The transverse-field Ising model on a polyhedron of 12 triangles and 3 quadrilaterals, at Γ = 1

With Pauli matrices on 11 sites, H = C − Γ Σ Xᵢ and C = Σ J ZᵢZⱼ over 24 bonds:
J = −1 on the path 1–2–…–11, 1–5, 1–10, 2–4, 2–8, 3–7, 3–8, 4–6, 4–7, 5–11, 6–11, 7–9, 7–11, 8–10, 9–11
Bound the lowest energy E₀.

Bounds are rounded outwards (lower ones down, upper ones up), and the values g(b) are rounded down before they are summed. Errors come from the printed bounds.

C is least, −24, in 2 configurations, such as all up. So −24 − 11×1 = −35 ≤ E₀ ≤ −24. Give each site half of its bonds' energy, of size at most ½Σ|J|. Xᵢ anticommutes with that, so E₀ ≥ −√(1² + 1.5²) − 6×√(1² + 2²) − 3×√(1² + 2.5²) − √(1² + 3²) ≥ −26.460.

No off-diagonal element is positive, so E₀ ≥ min Hψ/ψ over configurations, for any ψ > 0 (Barta). Take ψ = r^(C/2) with r = 0.672. If flipping site i raises C by 2bᵢ, then Hψ/ψ = Σ g(bᵢ) with g(b) = −b/2 − 0.672ᵇ, which is at least −3.093 at b = 6, −2.638 at 5, −2.204 at 4, −1.804 at 3, −1.452 at 2, −1.172 at 1, −1 at 0, −0.989 at −1, −1.215 at −2, −1.796 at −3, −2.904 at −4, −4.798 at −5, −7.859 at −6. The worst configuration at each value of C:
C | configurations | down spins of the worst | Hψ/ψ
−24 | 2 | {} | g(6) + 3g(5) + 6g(4) + g(3) ≥ −26.035
−18 | 2 | {1} | g(6) + 3g(5) + 3g(4) + 3g(2) + g(−3) ≥ −23.771
−16 | 12 | {2} | g(6) + g(5) + 4g(4) + 2g(3) + g(2) + g(1) + g(−4) ≥ −23.683
−14 | 12 | {4} | 2g(5) + 3g(4) + g(3) + 4g(2) + g(−5) ≥ −24.298
−12 | 8 | {7} | 3g(4) + 4g(3) + 3g(2) + g(−6) ≥ −26.043
−10 | 54 | {1,3} | g(5) + 3g(4) + 2g(3) + 2g(2) + g(0) + g(−3) + g(−4) ≥ −21.462
−8 | 90 | {1,4} | 2g(5) + 2g(4) + 3g(2) + 2g(0) + g(−3) + g(−5) ≥ −22.634
−6 | 148 | {1,7} | 3g(3) + 6g(2) + g(−3) + g(−6) ≥ −23.779
−4 | 186 | {2,7} | 2g(4) + g(3) + 2g(2) + 3g(1) + g(0) + g(−4) + g(−6) ≥ −24.395
−2 | 222 | {1,2,7} | g(3) + 4g(2) + 2g(1) + g(0) + g(−1) + g(−2) + g(−6) ≥ −21.019
0 | 360 | {2,5,10} | g(6) + 3g(2) + 3g(1) + g(−3) + 3g(−4) ≥ −21.473
2 | 372 | {1,4,8} | g(5) + 3g(2) + 3g(0) + g(−2) + g(−3) + 2g(−5) ≥ −22.601
4 | 300 | {2,5,7} | g(4) + g(2) + 2g(1) + 2g(0) + 2g(−1) + 2g(−4) + g(−6) ≥ −23.645
6 | 202 | {1,2,3,5,6,7,9,10} | g(3) + 7g(0) + 3g(−5) ≥ −23.198
8 | 48 | {2,3,5,6,7,9} | g(2) + 3g(0) + g(−1) + 3g(−2) + 2g(−3) + g(−5) ≥ −17.476
10 | 12 | {1,3,4,6,8,9} | g(1) + g(0) + 2g(−1) + 4g(−2) + g(−3) + 2g(−4) ≥ −16.614
12 | 18 | {2,5,7,10} | 3g(0) + 3g(−1) + g(−3) + 3g(−4) + g(−6) ≥ −24.334
So Barta's bound is E₀ ≥ −26.043.

The eigenvector certifies −25.30364 ≤ E₀ ≤ −25.30363. It has mean X ≈ 0.24, and weight ≈ 0.85 on the 2 minima of C. Optimized Barta and Rayleigh bounds, with sizes counted after symmetry, and errors from that upper end relative to the 1.30363 that it gains below −24:
  log ψ ∝ C (1 parameter): −26.032 (56%) and −25.094 (16%)
  a weight per bond (6 parameters): −25.674 (28%) and −25.112 (15%)
  + ZᵢZⱼ at distance 2 (14 parameters): −25.402 (7.5%) and −25.255 (3.7%)
  + all ZᵢZⱼ (16 parameters): −25.382 (6.0%) and −25.260 (3.3%)
  + any function of each bᵢ (28 parameters, 0.2 s): −25.3085 (0.37%) and −25.3018 (0.14%)
Minimizing ⟨H⟩ subject only to ⟨O†O⟩ ≥ 0 needs no enumeration. It gives −25.471 (13%; 53 moments) with O spanned by 1 and single Paulis, −25.471 (13%; 129 moments) with bond ZZ too and −25.3078 (0.32%; 929 moments, 1 s) with all bond strings.

The two simple lower bounds at other fields, each retuned:
Γ | anticommutation ≥ | r | Barta ≥ | E₀ ≤
0.25 | −24.17 | 0.53 | −24.20 | −24.08
3 | −40.95 | 0.8394 | −39.52 | −36.40
10 | −112.67 | 0.9495 | −111.84 | −110.65